Three charges in a plane: a lower bound from the local energy, built term by term

Particles 1, 2 and 3 move in the xy plane with masses 1, 1 and 0.5 and charges −1, −1 and 2, and their centre of mass is at rest. The distances of 1 and 2 from 3 are a and b, and from each other u. Throughout, ∇² stands for Σ∇ᵢ²/mᵢ and ∇f·∇g for Σ∇ᵢf·∇ᵢg/mᵢ, summed over the moving particles. E is the ground-state energy. In units with ħ = 1, in which the Coulomb energy of unit charges at unit distance is 1,
  H = −∇²/2 + V, with V = −2/a − 2/b + 1/u.
A large variational calculation gives E ≈ −4.12810 (computed), and the continuum starts at −8/3. The task is to prove a lower bound without a basis set.

Use Hylleraas's coordinates s = a + b, t = a − b and u. Let p = ab, and let c = (a² + b² − u²)/(2ab) be the cosine of the angle at 3. So V = 1/u − 2s/p, and the configurations are |t| ≤ u ≤ s. The lowest state is unique and has no nodes, so it is a function of s, t and u that is even in t. With Δ = ∇²,
  |∇s|² = 6 + 4c, |∇t|² = 6 − 4c, |∇u|² = 2, ∇s·∇t = 0, ∇s·∇u = s(1 − c)/u, ∇t·∇u = t(1 + c)/u, Δs = 3s/p, Δt = −3t/p, Δu = 2/u.

The local energy of φ = exp(−S) is
  W = Hφ/φ = V + ΔS/2 − |∇S|²/2.
For any state ψ of this form, integration by parts gives ⟨ψ|H − W|ψ⟩ = ∫|∇ψ − ψ∇φ/φ|²/2 ≥ 0, so E ≥ inf W (Barta's inequality). Here S must be finite inside the region. It may have cusps, but no kink across a surface, which would add a delta function to W. W is concave in the coefficients of S, so optimizing them is a convex problem with one constraint for each configuration, and only a few constraints are active. Adding a multiple of f to S changes W at the rate Δf/2 − ∇S·∇f. It can raise the best bound by at most its coefficient times the sum of these rates, weighted by the active constraints' Lagrange multipliers. Limits are for ε → 0⁺. Where W diverges, the constraint is that its leading coefficient is not negative, and the rates are those of that coefficient. The rates use the printed coefficients. Multipliers and optimized values are only computed. The multipliers add up to 1, apart from those where W diverges, and negligible ones are left out. “Proved” means that W ≥ the bound, with its denominators cleared, was verified rigorously for all configurations by Bernstein subdivision. Proved bounds are rounded down, and the gaps and their percentages come from the bounds and E as printed.

Start with S = αs + βu, for which
  W = (β + 1)/u − 3α² − β² − αβs(1 − c)/u + (3α − 4)s/(2p) − 2α²c.
With β = 0 and α = 1.34, E ≥ −9 is proved, which leaves a gap of 4.9 to the computed E.
At the optimum, the active constraints are:
  (1) s = 2/ε, t = 1/ε, u = 1/ε (both far away, in line on the same side of 3): W → −5α² − β², multiplier 1
  (2) s = 1 + ε, t = 1, u = 1 (particle 2 at 3, in line on the same side of 3): εW → 3α − 4, multiplier 4.4

Each new term comes from a scan of simple ones, with constants sized from the variational wave function. Every candidate in turn is added, with all the coefficients roughly optimized, and one is picked by how much of the gap it closes, with a penalty for a long Δf. The other candidates shown are sampled afterwards, favouring those that gain, but leaving out any that beat it or nearly tie. Pairs of the candidates shown are tried too, though some may be skipped. A pair is kept only if it looks clearly better than those tried that include the term picked and have no tiny coefficient. The search also tries dropping a term that it added earlier, or changing any constant in it. These tries are reported only when they are adopted.

Round 1. About 100 candidates are tried for a term γf, including these:
  f = t²/(1 + t²), Δf = 4(3 − 2c)/(1 + t²) − 6t²/(p(1 + t²)) + 20t²(2c − 3)/(1 + t²)² + 6t⁴/(p(1 + t²)²) + 16t⁴(3 − 2c)/(1 + t²)³.
  f = ln(3 + a) + ln(3 + b), Δf = 3/(a(3 + a)) − 3/(3 + a)² + 3/(b(3 + b)) − 3/(3 + b)².
  f = t²/u, Δf = −2t²(1 + 2c)/u³ + 4(3 − 2c)/u − 6t²/(up).
  f = t²/(2 + t²), Δf = 4(3 − 2c)/(2 + t²) − 6t²/(p(2 + t²)) + 20t²(2c − 3)/(2 + t²)² + 6t⁴/(p(2 + t²)²) + 16t⁴(3 − 2c)/(2 + t²)³.
  f = t²u/s², Δf = 2t²(1 + 4c)/(s²u) + 4u(3 − 2c)/s² + 12t²u(3 + 2c)/s⁴ − 12t²u/(s²p).
With all the coefficients optimized again:
  f | rates at (1), (2) | weighted sum | best γ | bound
  t²/(1 + t²) | 0, −1.5 | −6.6 | no gain (meaning under about 1% of what is left to gain)
  ln(3 + a) + ln(3 + b) | 0, 1 | 4.4 | 6.0 | −6.7
  t²/u | 0, −6 | −26 | −0.065 | −7.5
  t²/(2 + t²) | 0, −1.3 | −5.7 | no gain
  t²u/s² | 3.4, −12 | −49 | −0.033 | −8.3
Keep ln(3 + a) + ln(3 + b), so that S = αs + βu + γ(ln(3 + a) + ln(3 + b)).
With γ = 6, β = 0.8 and α = −0.5, E ≥ −6.9 is proved, which leaves a gap of 2.8.
At the optimum, the active constraints are:
  (1) s = 1.12, t = 0.81, u = 0.81 (in line on the same side of 3): multiplier 0.96
  (2) s = 1/ε + 0.37, t = 1/ε, u = 1/ε + 0.37 (particle 1 far away, in line on opposite sides of 3): multiplier 0.04
Constraint (1) lies on u = t, where
  W = (β + 1)/t + 3γ/((3 + 0.5s + 0.5t)(s + t)) − 3γ/(2(3 + 0.5s + 0.5t)²) + 6γ/((6 + s − t)(s − t)) − 6γ/(6 + s − t)² + 2(3α − 4)s/(s² − t²) − (β + 0.5γ/(3 + 0.5s + 0.5t) − γ/(6 + s − t))² − 5(α + 0.5γ/(3 + 0.5s + 0.5t) + γ/(6 + s − t))².

Round 2. About 100 candidates are tried for a term δf, including these:
  f = ln(10 + s²), Δf = 4(3 + 2c)/(10 + s²) + 6s²/(p(10 + s²)) − 8s²(3 + 2c)/(10 + s²)².
  f = t²/s, Δf = 4(3 − 2c)/s + 4t²(3 + 2c)/s³ − 9t²/(sp).
  f = u²/s, Δf = 4(1 + c)/s + 4u²(3 + 2c)/s³ − 3u²/(sp).
  f = t²/(0.3 + u), Δf = 4(3 − 2c)/(0.3 + u) − 6t²/(p(0.3 + u)) − 2t²(3 + 2c)/(u(0.3 + u)²) + 4t²/(0.3 + u)³.
  f = t²/u.
  f = st²/(2 + s² + t²), Δf = 4s(3 − 2c)/(2 + s² + t²) − 3st²/(p(2 + s² + t²)) + 16st²(c − 6)/(2 + s² + t²)² − 6s³t²/(p(2 + s² + t²)²) + 6st⁴/(p(2 + s² + t²)²) + 16s³t²(3 + 2c)/(2 + s² + t²)³ + 16st⁴(3 − 2c)/(2 + s² + t²)³.
  f = u²/(0.5 + s)², Δf = 8/(0.5 + s)² + 8s(c − 1)/(0.5 + s)³ − 6su²/(p(0.5 + s)³) + 12u²(3 + 2c)/(0.5 + s)⁴.
With all the coefficients optimized again:
  f | rates at (1), (2) | weighted sum | best δ | bound
  ln(10 + s²) | 0.52, 0 | 0.50 | 0.51 | −6.48
  t²/s | −6.6, −3.0 | −6.5 | −0.12 | −6.09
  u²/s | 6.9, −11 | 6.2 | 0.17 | −6.02
  t²/(0.3 + u) | −14, 5.1 | −13 | −0.11 | −5.78
  t²/u | −19, 5.1 | −18 | −0.085 | −5.48
  st²/(2 + s² + t²) | −4.3, 0.66 | −4.1 | −0.33 | −5.77
  u²/(0.5 + s)² | 3.9, 0 | 3.7 | 0.39 | −5.77
Keep t²/u, so that S = αs + βu + γ(ln(3 + a) + ln(3 + b)) + δt²/u.
With δ = −0.087, γ = 2.6, β = 0.5 and α = 0.37, E ≥ −5.51 is proved, which leaves a gap of 1.4.
At the optimum, the active constraints are:
  (1) s = 1.09, t = 0.41, u = 0.69 (67° apart as seen from 3): multiplier 0.35
  (2) s = 1.13, t = 0.51, u = 0.74 (64° apart as seen from 3): multiplier 0.34
  (3) s = 1.52, t = 1.16, u = 1.16 (in line on the same side of 3): multiplier 0.31
  (4) s = ε, t = 0, u = ε (both at 3, in line on opposite sides of 3): εW → 6α + β + 2γ + 10δ − 7, multiplier 0.32

Round 3. About 100 candidates are tried for a term ηf, including these:
  f = u²/(s + u), Δf = 2(4s³ − s²u + 2su² − 3t²u − 8u³)/((s + u)²(s² − t²)).
  f = u²/s.
  f = ln(5 + s² + t²), Δf = 8(30 + s² + t² + 4u²)/(5 + s² + t²)².
  f = t²/(5 + s)², Δf = 4(3 − 2c)/(5 + s)² − 6t²/(p(5 + s)²) − 6st²/(p(5 + s)³) + 12t²(3 + 2c)/(5 + s)⁴.
  f = t²/(2 + t²).
With all the coefficients optimized again:
  f | rates at (1), (2), (3), (4) | weighted sum | best η | bound
  u²/(s + u) | 0.84, 0.86, 1.4, −0.75 | 0.78 | 0.78 | −5.02
  u²/s | 3.8, 4.0, 6.3, −4 | 3.4 | 0.11 | −5.20
  ln(5 + s² + t²) | 0.27, 0.076, −1.9, 0 | −0.47 | −0.22 | −5.41
  t²/(5 + s)² | 0.077, 0.047, −0.34, 0 | −0.062 | −1.4 | −5.42
  t²/(2 + t²) | 0.53, −0.22, −3.5, 0 | −0.97 | −0.082 | −5.46
Keep u²/(s + u), so that S = αs + βu + γ(ln(3 + a) + ln(3 + b)) + δt²/u + ηu²/(s + u).
With η = 0.8, δ = −0.064, γ = 3.7, β = −0.2 and α = 0.18, E ≥ −5.06 is proved, which leaves a gap of 0.93.
At the optimum, the active constraints are:
  (1) s = 1.32, t = 0.06, u = 0.62 (56° apart as seen from 3): multiplier 0.91
  (2) s = 1/ε + 0.07, t = 1/ε, u = 1/ε + 0.07 (particle 1 far away, in line on opposite sides of 3): multiplier 0.04
  (3) s = 0.19, t = 0.16, u = 0.19 (in line on opposite sides of 3): multiplier 0.03
  (4) s = 1.55, t = 1.2, u = 1.2 (in line on the same side of 3): multiplier 0.02
Constraint (2) lies on s = 1/ε + ℓ, t = 1/ε, u = 1/ε + ℓ for some ℓ, where
  W → (12α − 24δ − 3η − 16)/(4ℓ) + 3γ/(ℓ(3 + 0.5ℓ)) − 3γ/(2(3 + 0.5ℓ)²) − (α + β − δ + 0.5η + 0.5γ/(3 + 0.5ℓ))² − 5(2δ − 0.5γ/(3 + 0.5ℓ))².

Round 4. About 100 candidates are tried for a term ζf, including these:
  f = u²/(1 + u), Δf = 8/(1 + u) − 10u/(1 + u)² + 4u²/(1 + u)³.
  f = u²/(2 + s), Δf = 8/(2 + s) + 4s(c − 1)/(2 + s)² − 3su²/(p(2 + s)²) + 4u²(3 + 2c)/(2 + s)³.
  f = ln(5 + s² + t²).
  f = u²/(5 + s), Δf = 8/(5 + s) + 4s(c − 1)/(5 + s)² − 3su²/(p(5 + s)²) + 4u²(3 + 2c)/(5 + s)³.
  f = ln(5 + u²), Δf = 40/(5 + u²)².
With all the coefficients optimized again:
  f | rates at (1), (2), (3), (4) | weighted sum | best ζ | bound
  u²/(1 + u) | 0.55, −2.1, 1.8, 0.66 | 0.48 | 0.20 | −4.98
  u²/(2 + s) | 0.80, −45, 0.32, 1.4 | −1.0 | no gain
  ln(5 + s² + t²) | −0.74, 0, 4.6, −1.7 | −0.57 | −0.60 | −4.86
  u²/(5 + s) | 0.37, −45, 0.36, 0.59 | −1.4 | no gain
  ln(5 + u²) | 0.35, 0, 0.54, 0.39 | 0.34 | 1.3 | −4.78
Keep ln(5 + u²), so that S = αs + βu + γ(ln(3 + a) + ln(3 + b)) + δt²/u + ηu²/(s + u) + ζ ln(5 + u²).
With ζ = 1.3, η = 0.9, δ = −0.055, γ = 4.3, β = −0.6 and α = 0.044, E ≥ −4.8 is proved, which leaves a gap of 0.67.
At the optimum, the active constraints are:
  (1) s = 1.3, t = 0, u = 0.49 (44° apart as seen from 3): multiplier 0.41
  (2) s = 1.72, t = 1.21, u = 1.29 (43° apart as seen from 3): multiplier 0.38
  (3) s = 2.52, t = 2.28, u = 2.52 (in line on opposite sides of 3): multiplier 0.21
  (4) s = ε, t = 0, u = ε (both at 3, in line on opposite sides of 3): εW → 6α + β + 2γ + 10δ − 3η/4 − 7, multiplier 0.18

Round 5. About 100 candidates are tried for a term κf, including these:
  f = ln(2 + t²), Δf = 4(3 − 2c)/(2 + t²) − 6t²/(p(2 + t²)) + 8t²(2c − 3)/(2 + t²)².
  f = t²/(5 + s)².
  f = u²/(5 + s).
  f = ln(2 + s² + t²), Δf = 8(12 + s² + t² + 4u²)/(2 + s² + t²)².
With all the coefficients optimized again:
  f | rates at (1), (2), (3), (4) | weighted sum | best κ | bound
  ln(2 + t²) | 1.6, −3.3, −5.7, 0 | −1.8 | −0.097 | −4.67
  t²/(5 + s)² | 0.079, −0.15, −0.70, 0 | −0.17 | −0.62 | −4.73
  u²/(5 + s) | 0.50, 0.32, −2.9, 0 | −0.28 | −0.42 | −4.74
  ln(2 + s² + t²) | −2.9, −2.8, 1.2, 0 | −2.0 | −0.20 | −4.52
Keep ln(2 + s² + t²), so that S = αs + βu + γ(ln(3 + a) + ln(3 + b)) + δt²/u + ηu²/(s + u) + ζ ln(5 + u²) + κ ln(2 + s² + t²).
With κ = −0.2, ζ = 1.4, η = 1.1, δ = −0.04, γ = 3.5, β = −0.8 and α = 0.39, E ≥ −4.54 is proved, which leaves a gap of 0.41.
At the optimum, the active constraints are:
  (1) s = 2.5, t = 2.07, u = 2.14 (46° apart as seen from 3): multiplier 0.46
  (2) s = 1.08, t = 0, u = 0.34 (37° apart as seen from 3): multiplier 0.28
  (3) s = 0.63, t = 0, u = 0.63 (in line on opposite sides of 3): multiplier 0.18
  (4) s = 2.09, t = 1.83, u = 2.09 (in line on opposite sides of 3): multiplier 0.08
Constraint (3) lies on s = u, t = 0, where
  W = (24α + 4β + 40δ − 3η − 28)/(4u) + 24κ/(2 + u²) − 4κu²/(2 + u²)² + 6γ/(u(3 + 0.5u)) − 3γ/(3 + 0.5u)² + 4ζ/(5 + u²) − 4ζu²/(5 + u²)² − (α + β + 0.5η + 2κu/(2 + u²) + γ/(3 + 0.5u) + 2ζu/(5 + u²))².

Round 6. About 90 candidates are tried for a term νf, including these:
  f = u²/(2 + s)², Δf = 8/(2 + s)² + 8s(c − 1)/(2 + s)³ − 6su²/(p(2 + s)³) + 12u²(3 + 2c)/(2 + s)⁴.
  f = ln(0.5 + u²), Δf = 16/(1 + 2u²)².
  f = ln(1 + a²) + ln(1 + b²), Δf = 12/(1 + a²) − 12a²/(1 + a²)² + 12/(1 + b²) − 12b²/(1 + b²)².
  f = t²/(1 + t²).
  f = st²/(10 + s² + t²), Δf = 4s(3 − 2c)/(10 + s² + t²) − 3st²/(p(10 + s² + t²)) + 16st²(c − 6)/(10 + s² + t²)² − 6s³t²/(p(10 + s² + t²)²) + 6st⁴/(p(10 + s² + t²)²) + 16s³t²(3 + 2c)/(10 + s² + t²)³ + 16st⁴(3 − 2c)/(10 + s² + t²)³.
With all the coefficients optimized again:
  f | rates at (1), (2), (3), (4) | weighted sum | best ν | bound
  u²/(2 + s)² | 0.34, 0.44, −0.46, −1.9 | 0.045 | no gain
  ln(0.5 + u²) | −0.79, 4.8, −1.5, −2.7 | 0.49 | 0.079 | −4.49
  ln(1 + a²) + ln(1 + b²) | 0.72, −1.8, 8.3, 5.3 | 1.7 | 0.13 | −4.36
  t²/(1 + t²) | −1.2, 2.8, 10, −2.5 | 1.8 | 0.013 | −4.50
  st²/(10 + s² + t²) | −2.9, 0.27, 0.61, −1.5 | −1.3 | −0.18 | −4.38
Keep ln(1 + a²) + ln(1 + b²), so that S = αs + βu + γ(ln(3 + a) + ln(3 + b)) + δt²/u + ηu²/(s + u) + ζ ln(5 + u²) + κ ln(2 + s² + t²) + ν(ln(1 + a²) + ln(1 + b²)).
With ν = 0.13, κ = −0.32, ζ = 1.7, η = 0.9, δ = −0.03, γ = 3.8, β = −0.77 and α = 0.234, E ≥ −4.38 is proved, which leaves a gap of 0.25.

In all, S = 0.234s − 0.77u + 3.8(ln(3 + a) + ln(3 + b)) − 0.03t²/u + 0.9u²/(s + u) + 1.7 ln(5 + u²) − 0.32 ln(2 + s² + t²) + 0.13(ln(1 + a²) + ln(1 + b²))
gives E ≥ −4.38. The gap is 5.2% of the first one, and 17% of the binding energy. Optimized, all the terms give −4.36, and leaving out one that was added earlier would give:
  without ln(3 + a) + ln(3 + b): −7.4
  without t²/u: −4.53
  without u²/(s + u): −4.96
  without ln(5 + u²): −4.82
  without ln(2 + s² + t²): −4.75